The ground-state spin of Mn₁₂ as an elongated pentagonal bipyramid

All 12 sites are Mn²⁺ (s = 5/2). H = Σ J Sᵢ·Sⱼ over 25 bonds (model values, cm⁻¹):
J = 4 on 1–5, 2–7, 3–8, 4–5, 5–10, 5–11, 6–10, 9–10, 10–12
J = 3 on 1–2, 1–6, 1–11, 2–3, 2–11, 3–4, 3–11, 4–9, 4–11, 6–7, 6–12, 7–8, 7–12, 8–9, 8–12, 9–12
Without diagonalizing, which total spin from 0 to 30 has the least energy E(S)? M is the total Sᶻ.

Bounds, including those in the coupled state's steps, are rounded outwards (lower ones down, upper ones up). Differences and the percentage come from the printed bounds.

Lieb–Mattis fails on the loop 1–2–11–1, with its 3 antiferromagnetic bonds. A best collinear state turns 2, 3, 5, 6, 9, 12 down and frustrates 1–11, 2–3, 4–11, 6–12, 7–8, 9–12, for an energy −525 + 2×112.5 = −300 and |M| = 0.

S(A) sums the spins on the sites A, and a ⊗ b → c gives the sizes of two spins and of their sum. In a coupled state Sᵢ acts as gᵢS(A) (projection theorem), with g = 1 at first. Joining A to B adds the energy K times the product S(A)·S(B), where K = Σ J gᵢgⱼ over the bonds between them:
  Align S(1,7,11) to 15/2: g = 1/3, inner bonds 3×6.25 = 18.75.
  Align S(3,9,12) to 15/2: g = 1/3, inner bonds 3×6.25 = 18.75.
  S(1,7,11) with S₂, 15/2 ⊗ 5/2 → 5: product (30 − 63.75 − 8.75)/2 = −21.25, K = 2×3×(1/3) + 4×(1/3) = 10/3, energy −425/6; g scales by (63.75 − 21.25)/30 = 17/12 and −5/12.
  S(1,2,7,11) with S₁₀, 5 ⊗ 5/2 → 15/2: product (63.75 − 30 − 8.75)/2 = 12.5, K = 0, energy 0; g scales by (30 + 12.5)/63.75 = 2/3 and 1/3.
  S(1,2,7,10,11) with S₆, 15/2 ⊗ 5/2 → 5: product (30 − 63.75 − 8.75)/2 = −21.25, K = 2×3×(17/54) + 4×(1/3) = 29/9, energy −2465/36; g scales by (63.75 − 21.25)/30 = 17/12 and −5/12.
  S(1,2,6,7,10,11) with S₄, 5 ⊗ 5/2 → 15/2: product (63.75 − 30 − 8.75)/2 = 12.5, K = 3×(289/648) = 289/216, energy 7225/432; g scales by (30 + 12.5)/63.75 = 2/3 and 1/3.
  S(1,2,4,6,7,10,11) with S₅, 15/2 ⊗ 5/2 → 5: product (30 − 63.75 − 8.75)/2 = −21.25, K = 2×4×(289/972) + 4×(1/3) + 4×(17/54) = 1208/243, energy < −105.637; g scales by (63.75 − 21.25)/30 = 17/12 and −5/12.
  S(3,9,12) with S₈, 15/2 ⊗ 5/2 → 5: product (30 − 63.75 − 8.75)/2 = −21.25, K = 4×(1/3) + 2×3×(1/3) = 10/3, energy −425/6; g scales by (63.75 − 21.25)/30 = 17/12 and −5/12.
  S(1,2,4,5,6,7,10,11) with S(3,8,9,12), 5 ⊗ 5 → 0: product (0 − 30 − 30)/2 = −30, K > 2.60572, energy < −78.171.
So min E ≤ 2×18.75 − 2×425/6 − 2465/36 + 7225/432 − 105.637 − 78.171 < −339.72, with S = 0. A matrix-product state certifies E(0) ≤ −358.18. Any sector with a lower bound above that is out.

Split H − 21M into solvable pieces, whose minima add up to a lower bound. M′ is a piece's own M:
  0.5 S₁·S₅ − M′ is least at 5/2 ⊗ 5/2 → 1: 0.5×(−7.75) − 1×1 = −4.875; likewise S₄·S₅, S₆·S₁₀ and S₉·S₁₀
  S₂·S₇ − 2M′ is least at 5/2 ⊗ 5/2 → 1: −7.75 − 2×1 = −9.75; likewise S₃·S₈
  S₅·S₁₀ − M′ is least at 5/2 ⊗ 5/2 → 0: −8.75 − 1×0 = −8.75
  0.5 S₅·S(1,4,10) is least at 5/2 ⊗ 15/2 → 5: 0.5×(−21.25) = −10.625; likewise S₁₀·S(5,6,9)
  0.5 S(1,2,11)² − 3M′ is least at spin 5/2: 0.5×8.75 − 3×(5/2) = −3.125; likewise S(3,4,11)², S(6,7,12)² and S(8,9,12)²
  S(1,5,11)² − 5M′ is least at spin 3/2: 3.75 − 5×(3/2) = −3.75; likewise S(4,5,11)², S(6,10,12)² and S(9,10,12)²
  S(2,3,11)² − 5M′ is least at spin 3/2: 3.75 − 5×(3/2) = −3.75; likewise S(7,8,12)²
  2 S(1,7)·S(2,6) − 8M′ is least at 5 ⊗ 5 → 3: 2×(−24) − 8×3 = −72; likewise S(3,9)·S(4,8)
  S(1,10)·S(5,6) − 4M′ is least at 5 ⊗ 5 → 3: −24 − 4×3 = −36; likewise S(4,10)·S(5,9)
  S(2,8)·S(3,7) − 3M′ is least at 5 ⊗ 5 → 2: −27 − 3×2 = −33
Bonds in several pieces get their full J: 2 + 1 = 3 on 1–2, 1–6, 1–11, 2–3, 2–11; 2 + 1 + 2×0.5 = 4 on 1–5; 2 + 2×1 = 4 on 2–7; 3×1 + 2×0.5 = 4 on 5–10; 2×2 = 4 on 5–11 (and bonds equivalent by symmetry). The pieces' fields total 8 + 5 + 4 + 3 + 1 = 21 on 1, 4, 6, 9; 8 + 5 + 2×3 + 2 = 21 on 2, 3, 7, 8; 2×5 + 2×4 + 3×1 = 21 on 5, 10; 3×5 + 2×3 = 21 on 11, 12. Subtract the squares' s(s+1) terms, 210. The sum is −4×4.875 − 2×9.75 − 8.75 − 2×10.625 − 4×3.125 − 4×3.75 − 2×3.75 − 2×72 − 2×36 − 33 − 210 = −563, so at M = S, E(S) ≥ −563 + 21S. That reaches −358.18 at S ≈ 9.75, and excludes S ≥ 10.

A moment bound minimizes ⟨H⟩ requiring only ⟨O†O⟩ ≥ 0 for spin polynomials O of a given degree, and that S² acts as S(S+1) in the moments used. Optimality adds two facts about a sector's lowest state: ⟨[H, Sᵢ·Sⱼ×Sₖ]⟩ = 0, and ⟨[O, [H, O]]⟩ ≥ 0 for O = Σ c Sᵢ·Sⱼ. Certified bounds on E(S) (costs are for S = 0), with a dash where one wasn't run:
S | multiplets | degree 1 (22 moments, <0.1 s) ≥ | degree 2 (621, 0.8 s) ≥ | + optimality (621, 1 s) ≥ | trial ≤
0 | 1,949,156 | −439.18 | −367.79 | −366.35 | −358.18
1 | 5,696,691 | −437.43 | −366.01 | −364.62 | −356.39
2 | 9,010,561 | −433.93 | −362.42 | −361.05 | −352.78
3 | 1.2×10⁷ | −428.67 | −357.02 | – | –
4 | 1.3×10⁷ | −421.66 | −349.79 | – | –
5 | 1.4×10⁷ | −412.90 | −340.77 | – | –
6 | 1.5×10⁷ | −402.38 | −329.96 | – | –
7 | 1.4×10⁷ | −390.12 | −317.38 | – | –
8 | 1.3×10⁷ | −376.10 | −303.02 | – | –
9 | 1.1×10⁷ | −360.33 | −286.84 | – | –
The spins not listed are already excluded.

Degree 1 removes none; degree 2 removes S = 3 to 9; optimality removes none. E(0) is enclosed to 8.17 cm⁻¹ (2.3% of 358.18). The bounds don't decide among S = 0, 1 and 2. The trial energy for S = 1 is 1.79 cm⁻¹ above that for 0, and E(1) is enclosed to 8.23.

Uncertified, symmetrized ⟨Sᵢ·Sⱼ⟩ at S = 0 in the last relaxation (trial state in brackets), for one bond of each symmetry class: −5.28 (−6.23) on 1–2, −5.33 (−5.61) on 1–5, −7.37 (−7.21) on 1–6, 0.48 (3.29) on 1–11, −2.73 (−0.85) on 2–3, −7.42 (−7.14) on 2–7, −3.41 (−4.46) on 2–11, −6.81 (−6.43) on 5–10, −4.42 (−6.03) on 5–11.